Using the spin of an open shell in a 2-RDM bound: 6 electrons in 5 orbitals of OF⁺ at 1.05 Å

OF⁺, with its nuclei 1.05 Å apart along z. We keep 6 electrons in 5 localized ROHF/cc-pVTZ orbitals of the triplet, and freeze the other 10. Filled in the mean field: 1 = πx(O–F), 2 = σ(O–F). Half filled: 3 = πx*(O–F), 4 = πy*(O–F). Empty: 5 = σ*(O–F).

H = Σ h_pq E_pq + ½ Σ (pq|rs)(E_pq E_rs − δ_qr E_ps), where E_pq = a_p†a_q + b_p†b_q, and a and b annihilate up and down electrons. Our bounds are for this finite model, defined by these rounded integrals, with h_pq = h_qp, (pq|rs) = (qp|rs) = (rs|pq) and all others zero. All energies are in millihartree.
h11 = −4751, h22 = −6233, h33 = −4188, h44 = −4263, h55 = −4034, h13 = 3, h25 = 131
(11|11) = 803, (11|22) = 796, (11|33) = 610, (11|44) = 574, (11|55) = 716, (22|22) = 1108, (22|33) = 708, (22|44) = 708, (22|55) = 916, (33|33) = 767, (33|44) = 700, (33|55) = 698, (44|44) = 767, (44|55) = 698, (55|55) = 843
(12|12) = 83, (13|13) = 162, (14|14) = 15, (15|15) = 39, (23|23) = 28, (24|24) = 28, (25|25) = 226, (34|34) = 34, (35|35) = 44, (45|45) = 44
(11|13) = −128, (11|25) = −124, (22|13) = −23, (22|25) = −56, (33|13) = 98, (33|25) = 85, (44|13) = 79, (44|25) = 85, (55|13) = −5, (55|25) = −22
(12|15) = −24, (12|23) = 7, (12|35) = 47, (13|25) = 147, (14|34) = 9, (15|23) = 27, (15|35) = 1, (23|35) = 20, (24|45) = 20

How cheaply can we narrow the window on the energy E of the lowest triplet, and how much comes from its spin alone? The variational 2-RDM (two-electron reduced density matrix) lower bound, or bootstrap, is a semidefinite program. Its unknowns are the one- and two-body moments (expectation values), and it minimizes ⟨H⟩ under conditions that the true state meets. The moments that it finds, the minimizer, need not be those of any state. They can be taken real, and averaged over spin rotations and the changes of orbitals' signs that leave H unchanged. For an open shell, averaging over rotations makes the program smaller but the bound weaker. We start with the sum rules ⟨N⟩ = 6, ⟨E_pq N⟩ = 6⟨E_pq⟩ and ⟨S²⟩ = 2, and with ⟨O†O⟩ ≥ 0 for every O that removes two electrons (the P condition), adds two (Q) or moves one (G). Our plan from the start is to take the state with Sz = S in place of the average over rotations. In the first step we compare that with some cheap conditions, and then we set a target for the gap. At each later step we try further conditions, going on to larger ones, up to a limit, if none gains much. We shortlist them by their results, and from that list keep the cheapest that meets the target, or else the cheapest that gains at least two thirds as much as the best.

For orbital 1, say, α1 = a1†a1, β1 = b1†b1, α1′ = 1 − α1, n1 = E11, m1 = 2 − n1, q1 = n1 − 1, S1 is its spin, and s1 and d1 project on single and double occupation. A configuration lists the number of electrons in each orbital. The upper bound comes from a trial state, here the lowest triplet eigenvector, at −19885.045. Its main configurations, with their weights rounded down, are 22110 98.9%, 11211 0.51%, 20112 0.30%, 12210 0.10%, 21111 0.05%, 02112 0.03%. Numbers are computed in floating point unless they are called proved. Proved bounds are rounded outwards. Unproved energies and gains can be off by 1 in their last digit, as we round them so that they add up. Working uses the printed numbers, an expectation value given without working uses the unrounded moments, and a 0 may be a small number rounded.

Step 1. P, Q and G give −19888.702, which leaves a gap of 3.657. We show a few of the moments, rounded, in units of 10⁻⁴. We mostly pick ones that differ a lot from the trial state's, or that a test below depends on.
moment | meaning | trial state | minimizer
d5 | σ*(O–F) doubly occupied | 34 | 58
q4 | excess electrons in πy*(O–F) | 0 | 37
s4 | πy*(O–F) singly occupied | 10000 | 9963
S2·S3 | spin correlation of σ(O–F) and πx*(O–F) | −1 | 17
S2·S4 | spin correlation of σ(O–F) and πy*(O–F) | −4 | 11
S2·S5 | spin correlation of σ(O–F) and σ*(O–F) | −35 | −34
E51E32 | electrons from πx(O–F) to σ*(O–F) and from σ(O–F) to πx*(O–F) | 311 | 196
Against the trial state, the minimizer changes the terms of H that move no electrons by +4.66. Among the others, it saves most on moving two electrons from πx(O–F) and σ(O–F) to πx*(O–F) and σ*(O–F) (−3.03), then an electron from σ(O–F) to σ*(O–F) (−2.36), then a pair from σ(O–F) to σ*(O–F) (−1.43).

In this step we search separately for inequalities that involve the total spin, and reserve up to two numbered tests for them, even if other kinds of test promise more. To find the other numbered tests, we scan thousands of simple inequalities at the minimizer, and pick a few that it breaks, favouring short ones with a large estimated gain.

(1) Let T = S3 + S4, the spin of πx*(O–F) and πy*(O–F), and R = S − T. They must couple to spin 1, so T·S = ½(S² + T² − R²) is 0 if T² = 0, and otherwise has these ranges: T² = ¾, −½ to 1; T² = 2, −1 to 2. So 2 + 4 T² − 5 T·S ≥ 0.
⟨T²⟩ = ⟨¾ s3 + ¾ s4 + 2 S3·S4⟩ = ¾(9950) + ¾(9963) + 2(2477) ≈ 19889
⟨T·R⟩ = ⟨S1·S3 + S2·S3 + S3·S5 + S1·S4 + S2·S4 + S4·S5⟩ = −3 + 17 + (−8) + 14 + 11 + 8 = 39
With T·S = T² + T·R, ⟨2 + 4 T² − 5 T·S⟩ = ⟨2 − T² − 5 T·R⟩ = 20000 − 19889 − 5(39) = −84, which is impossible. The trial state gives 27.4. Mixing in 84/111.4 ≈ 75% of the trial state would repair it, so alone it can close at most that much of the gap.

(2) While πy*(O–F) holds one electron, the other orbitals have spin ½ or 3/2, to make 1 in all. Then S4·S = ½(S² + S4² − (S − S4)²) is 1 or −½. So S4·S ≤ s4.
⟨S4·S⟩ = ⟨¾ s4 + S1·S4 + S2·S4 + S3·S4 + S4·S5⟩ = ¾(9963) + 14 + 11 + 2477 + 8 ≈ 9982
⟨s4 − S4·S⟩ = 9963 − 9982 = −19, which is impossible. The trial state gives 3.

(3) The spin of σ(O–F) can couple to σ*(O–F) only while that holds one electron, and S2·S5 is −¾ in a singlet and ¼ in a triplet. So S2·S5 ≥ −¾ s5.
⟨¾ s5 + S2·S5⟩ = ¾(31) + (−34) = −10.75, which is impossible. The trial state gives 7.7. So alone it can close at most 10.75/18.45 ≈ 58% of the gap.

Erdahl's T1 condition is ⟨O†O + OO†⟩ ≥ 0 for any sum O of products of three annihilators. The three-body terms cancel. T2 is like T1, but for products of a creator followed by two annihilators. Braces limit O to some orbitals. Three sets in braces give the orbitals for each of O's three factors. Doublet or quartet limits O to that spin. We can ask that a few orbitals have a positive reduced density matrix, with only the electron numbers and spins that the other orbitals can complete. Its higher moments are new unknowns, shared with any other condition on those orbitals.
A condition's cost is its number of Lagrange multipliers: one for an equation or inequality, and r(r + 1)/2 for each spin block with r rows, which makes 1000 for P, Q and G. Its least eigenvalue is that of its matrix at the current minimizer, in the moments' units, with a row for each distinct product of operators. Its gain is the rise in the bound when we add it and solve again. A density matrix has a row for each allowed state. Higher moments are chosen to make the least eigenvalue as large as possible, even where kept conditions share them.
Instead of averaging over rotations, we can take the member |ψ⟩ of the multiplet with Sz = S. Its up and down moments are then separate unknowns, the sum rules say that N↑ − 4, N↓ − 2 and S₊ = Σ a_p†b_p annihilate it, and each block has one change in Sz instead of one spin.
To search for good orbitals for a type of condition, we estimate the gains of many choices, solve with up to three of the most promising, and list the best. Other candidates may just take the orbitals of a numbered test. In all we solve with 15 conditions, and list 10.
condition | cost | least eigenvalue | gain
(1) alone | 1 | – | 0.232
(3) alone | 1 | – | 0.157
(2) alone | 1 | – | 0.123
(1) for every choice of orbitals | 10 | – | 0.237
density matrix of {2,5} | 14 | −2.4 | 0.200
T1 on {2,4,5} | 37 | −29 | 0.751
T1 on {2,5}{2,5}{3,4} | 39 | −29 | 1.418
quartet T2 on {1,3,5}†{1,5}{2,5} | 45 | −10 | 0.513
quartet T2 on {1,2,3,5} | 300 | −20 | 1.217
P, Q and G for Sz = S | 2795 | – | 3.502
Taking Sz = S gains most in this table, but we put a low cap on the others' cost. Adding all of T1 instead would gain 2.517 at a cost of 875. As planned, we take Sz = S from now on, and the gap falls to 0.155. We set a target of 0.015.

Step 2. The unit is now 10⁻⁵.
moment | meaning | trial state | minimizer
n5 | electrons in σ*(O–F) | 1247 | 1266
m2n5 | holes in σ(O–F) times electrons in σ*(O–F) | 1798 | 1831
α1 − β1 | spin density of πx(O–F) | 598 | 608
α3 − β3 | spin density of πx*(O–F) | 99347 | 99334
E31E52 | electrons from πx(O–F) to πx*(O–F) and from σ(O–F) to σ*(O–F) | −9895 | −10017

(4) This tests the amplitude for moving two electrons from πx(O–F) and πx*(O–F) to σ(O–F) and σ*(O–F) with the T1 operators u = a1b2b5 and v = a1b1b3, writing (u,v) for ⟨u†v + vu†⟩.
(u,u) = ⟨α1β2β5 + α1′β2′β5′⟩ = ⟨β5 + α1′β2′ − α1′β5 − β2′β5⟩ = 551 + 15 − 30 − 526 = 10
(v,v) = ⟨α1β1β3 + α1′β1′β3′⟩ = ⟨β3 + α1′β1′ − α1′β3 − β1′β3⟩ = 651 + 31 − 15 − 628 = 39
(u,v) = ⟨b2†b5†b3b1⟩ = −24
For O = 3u + 2v, (O,O) = 9(10) + 4(39) + 12(−24) = −42, which is impossible. The trial state gives 19.5. So alone it can close at most 42/61.5 ≈ 68% of the gap.

Spin-resolved P, Q and G count only the part of O|ψ⟩ whose spin equals its Sz = M ≥ 0. With O′ = [S₊, O] and O″ = [S₊, O′], its squared norm is ⟨O†O⟩ − ⟨O′†O′⟩/(2M + 2) + ⟨O″†O″⟩/(2(2M + 2)(2M + 3)).
(5) O = 2 b2†b5† + b1†b3† leads to M = 0, and has O′ = b1†a3† + a1†b3† + 2 b2†a5† + 2 a2†b5† and O″ = 2 a1†a3† + 4 a2†a5†.
⟨O†O⟩ = ⟨β1′ + 4 β2′ − β1′β3 − 4 β2′β5 + 4 b2†b5†b3b1⟩ = 655 + 4(563) − 628 − 4(526) + 4(−24) = 79
⟨O′†O′⟩ = ⟨α1′ + β1′ + 4 α2′ + 4 β2′ − β1′α3 − α1′β3 − 2 a1†b3†b1a3 − 4 β2′α5 − 4 α2′β5 − 8 a2†b5†b2a5 − 4 a5†b2†b3a1 + 4 a5†b2†b1a3 + 4 a2†b5†b3a1 − 4 a2†b5†b1a3⟩ = 46 + 655 + 4(639) + 4(563) − 654 − 15 − 2(0) − 4(355) − 4(312) − 8(232) − 4(−77) + 4(−3) + 4(−98) − 4(3) = 208
⟨O″†O″⟩ = ⟨4 α1′ + 16 α2′ − 4 α1′α3 − 16 α2′α5 + 16 a2†a5†a3a1⟩ = 4(46) + 16(639) − 4(46) − 16(639) + 16(0) = 0
So the part with that spin has a squared norm proportional to 12⟨O†O⟩ − 6⟨O′†O′⟩ + ⟨O″†O″⟩ = 12(79) − 6(208) + 0 = −300, which is impossible. The trial state gives 42.

The Brillouin conditions are ⟨[H, E_pq]⟩ = 0, which holds in any eigenstate.
We solve with 11 conditions, and list 9.
condition | cost | least eigenvalue | gain
(4) alone | 1 | – | 0.009
(5) alone | 1 | – | 0.012
Brillouin conditions | 10 | – | 0.000
T1 on {1}{1,2}{3,5} | 78 | −5.3 | 0.019
T1 on {1,2,5} | 92 | −5.4 | 0.025
density matrices of {1,2,3} and {1,2,5} | 218 | – | 0.116
spin-resolved Q | 435 | −5.1 | 0.014
spin-resolved P | 435 | −0.32 | 0.000
spin-resolved G | 1925 | −4.7 | 0.020
Nothing comes from the Brillouin conditions, since P, Q and G are the same in any orbitals, so that no rotation of the minimizer can lower its energy. We keep the density matrices of {1,2,3} and {1,2,5}, and the gap falls to 0.039.

Step 3.
moment | meaning | trial state | minimizer
d5 | σ*(O–F) doubly occupied | 337 | 343
m2n5 | holes in σ(O–F) times electrons in σ*(O–F) | 1798 | 1816
α1 − β1 | spin density of πx(O–F) | 598 | 600
α3 − β3 | spin density of πx*(O–F) | 99347 | 99345
E31E52 | electrons from πx(O–F) to πx*(O–F) and from σ(O–F) to σ*(O–F) | −9895 | −9947

(6) This tests the amplitude for moving two electrons from πx(O–F) and σ(O–F) to πx*(O–F) and σ*(O–F) with the T1 operators u = b1a2b5, v = b1b2a5, w = a2b2b3 and x = b3a5b5.
(u,u) = ⟨β1α2β5 + β1′α2′β5′⟩ = ⟨β5 + β1′α2′ − β1′β5 − α2′β5⟩ = 325
(v,v) = ⟨β1β2α5 + β1′β2′α5′⟩ = ⟨α5 + β1′β2′ − β1′α5 − β2′α5⟩ = 200
(w,w) = ⟨α2β2β3 + α2′β2′β3′⟩ = ⟨β3 + α2′β2′ − α2′β3 − β2′β3⟩ = 416
(x,x) = ⟨β3α5β5 + β3′α5′β5′⟩ = ⟨1 − β3 − α5 − β5 + β3α5 + β3β5 + α5β5⟩ = 98986
(u,v) = ⟨−a2†b5†b2a5⟩ = −228
(u,w) = ⟨−b1†b5†b3b2⟩ = 267
(u,x) = ⟨a5†b3†b1a2⟩ = −5579
(v,w) = ⟨−a5†b1†b3a2⟩ = −275
(v,x) = ⟨−b3†b5†b2b1⟩ = 4367
(w,x) = ⟨a5†b5†b2a2⟩ = −5493
For O = 20u − 17v + 2w + 2x, (O,O) = 400(325) + 289(200) + 4(416) + 4(98986) − 680(−228) + 80(267) + 80(−5579) − 68(−275) − 68(4367) + 8(−5493) = −6712, which is impossible. The trial state gives 45.

We solve with 10 conditions, and list 9.
condition | cost | least eigenvalue | gain
(6) alone | 1 | – | 0.027
T1 on {3,4} | 6 | −0.18 | 0.000
T1 on {1,2,5} | 92 | 0.01 | 0.000
(6) for every choice of orbitals | 120 | – | 0.031
T1 on {2,5}{2,5}{1,3,5} | 162 | −11 | 0.039
T2 on {2}†{1,3}{2,5} | 176 | −4.9 | 0.010
spin-resolved P | 435 | 0 | 0.000
spin-resolved Q | 435 | −0.30 | 0.000
spin-resolved G | 1925 | −0.58 | 0.002
The last addition has cut the gain of T1 on {1,2,5} from 0.025 to 0.000. We keep (6) alone, and the gap falls to 0.012.

T2′ extends T2 by letting each of its two squares add its own single annihilators, on any of the same orbitals, to O.
That meets the target. All three spin-resolved conditions, in place of our additions, would leave 0.135. Leaving out each addition in turn would lose 0.104 and 0.027. For comparison, P, Q and G for Sz = S would leave 0.000 with all of T1 at a cost of 2660, or 0.000 with all of T2′ at a cost of 36960.

For the conditions that we kept, the Lagrange multipliers write H as a constant plus terms with nonnegative expectation values (a sum-of-squares certificate, too long to print). Rounding them and the trial state, checking in exact arithmetic and rounding the result outwards proves −19885.058 ≤ E ≤ −19885.044.
Evaluating the certificate in the trial state shows where the remaining gap is, rounded so as to add up: 0.010 in G, 0.001 in the density matrices of {1,2,3} and {1,2,5} and 0.001 in (6). The other conditions have under 0.001 each.